Band bottom of a rhombohedral array of quantum dots with space group R3̄m

A particle in the infinite continuum has H = −∇²/(4π²) + V. The cell is spanned by two unit vectors 120° apart and a perpendicular one of length 2, with extra translations (2/3, 1/3, 1/3) and (1/3, 2/3, 2/3). With centres in fractional coordinates, V = −3 in balls of radius 0.21 centred at (0, 0, 0.2) and (0, 0, 0.8); and V = 0 elsewhere. Bound its least energy E₀.

Bounds are rounded outwards (lower ones down, upper ones up), and each term in a sum's upper bound is rounded up. Percentage widths come from the printed numbers.

The balls fill f = 6×(4π/3)×0.21³/(2×√3/2) ≈ 0.13438 of the cell. So ⟨V⟩ ≈ −0.40314, its variance is σ² ≈ 1.0469, and −3 ≤ E₀ ≤ −0.403. Wave vectors are listed in the reciprocal basis, so exp(2πi G·r) is periodic for integers G = (h, j, l) with j + l − h divisible by 3, and |G|² = (4/3)[h² + hj + j² + 0.1875l²]. The ground state is periodic, and every wave but the constant has kinetic energy t = |G|² ≥ 19/12. Temple's bound fails, since 19/12 − 3 doesn't exceed ⟨V⟩. Capping all those t at 19/12 lowers H to 19/12 + V minus 19/12 times the projector on the constant. So E is a lower bound if 19/12 + V − E is positive, with harmonic mean at least 19/12. At E = −1.777 that mean is 1/(0.13438/(19/12 − 1.223) + 0.86562/(19/12 + 1.777)) ≈ 1.5860.

The Fourier coefficients are V(G) = V f F S, where F = 3(sin x − x cos x)/x³ at x = 2π|G| × radius, and S is the mean of exp(−2πi G·r) over the centres. Let w sum |V(G)|² over a set of equivalent G, so that by Parseval the w total σ². Off the constant, H ≥ t − 3, so by the Schur complement any E below −17/12 with Σ w/(t − 3 − E) ≤ ⟨V⟩ − E is a lower bound. Try E = −1.518, with F and w calculated from unrounded values:

G | count | t | x | F | S | w | w/(t − 1.482) ≤
(1, 0, 1) | 6 | 19/12 | 1.66 | 0.750 | 0.309 | 0.052398 | 0.5171
(0, 0, 3) | 2 | 2.25 | 1.98 | 0.659 | −0.809 | 0.09247 | 0.1205
(0, 1, 2) | 6 | 7/3 | 2.02 | 0.648 | −0.809 | 0.2684 | 0.3153
(1, 1, 0) | 6 | 4 | 2.64 | 0.456 | 1 | 0.2029 | 0.0806
(1, 0, 4) | 6 | 16/3 | 3.05 | 0.332 | 0.309 | 0.0102 | 0.0027
(0, 2, 1) | 6 | 67/12 | 3.12 | 0.311 | 0.309 | 0.00900 | 0.0022
(1, 1, 3) | 12 | 6.25 | 3.30 | 0.259 | −0.809 | 0.08578 | 0.0180
(2, 0, 2) | 6 | 19/3 | 3.32 | 0.253 | −0.809 | 0.0409 | 0.0085

The remaining 0.2849, or 27% of σ², has t ≥ 91/12 and adds at most 0.0467. The total, 1.1116, is under ⟨V⟩ − E ≥ 1.1148, so E₀ ≥ −1.518, which beats −1.777.

In real space, cut out a ball of radius 0.296 around each dot, with a free (Neumann) wall, which can only lower the energy. These don't overlap, and H ≥ 0 between them. At E = −1.361 the radial solution sin(qr)/r has q ≈ 8.044, no node, and u′/u ≈ −5.719 at r = 0.21. The outer solution, with decay rate 7.330 and no slope at the wall, has the lower value −5.723 there. Joined, they make a positive u with Hu ≥ Eu, so E₀ ≥ −1.361, which is better than −1.518.

Now keep all waves below t = Λ, and write [g] for a function's matrix in them. Schur's bound subtracts ([V²] − [V]²)/(Λ − 3 − E) from [V]. Capping the kinetic energy at Λ replaces [V] by [1/(Λ + V − E)]⁻¹ − Λ + E, since a positive g is at least [1/g]⁻¹. Either way, E is a lower bound if t plus that matrix has no eigenvalue below E.

waves | Λ | Ritz (upper) | Schur | capped | width/(⟨V⟩ − E₀) | time
1 | 19/12 | −0.40 | −2.06 | −1.78 | 290% | 5 ms
15 | 4 | −0.63 | −1.33 | −1.08 | 94% | 6 ms
51 | 91/12 | −0.844 | −0.973 | −0.939 | 20% | 10 ms
155 | 16 | −0.870 | −0.904 | −0.900 | 6.3% | 41 ms
391 | 30.25 | −0.877 | −0.889 | −0.888 | 2.3% | 0.2 s
999 | 667/12 | −0.8795 | −0.8838 | −0.8836 | 0.86% | 2.2 s

So −0.8836 ≤ E₀ ≤ −0.8795. The table's percentages take ⟨V⟩ − E₀ as 0.47636. From 155 waves on, the width falls about as Λ^−1.6. The Ritz state has kinetic energy 0.65, and 51% of its weight in the balls, which fill 13%.

Second-order perturbation theory has Σw/t ≈ 0.0331 + 0.0411 + 0.1150 + 0.0507 + 0.0019 + 0.0016 + 0.0137 + 0.0065, plus at most 0.0376. Its energy, in [−0.705, −0.666], is provably too high.

At other strengths:

V scaled by | ⟨V⟩ | capped, one wave | E₀ from 391 waves
−1 | 0.403 | 0.143 | [0.2337, 0.2364]
0.25 | −0.101 | −0.161 | [−0.1210, −0.1205]
1 | −0.403 | −1.777 | [−0.888, −0.877]
4 | −1.613 | −10.657 | [−8.35, −8.24]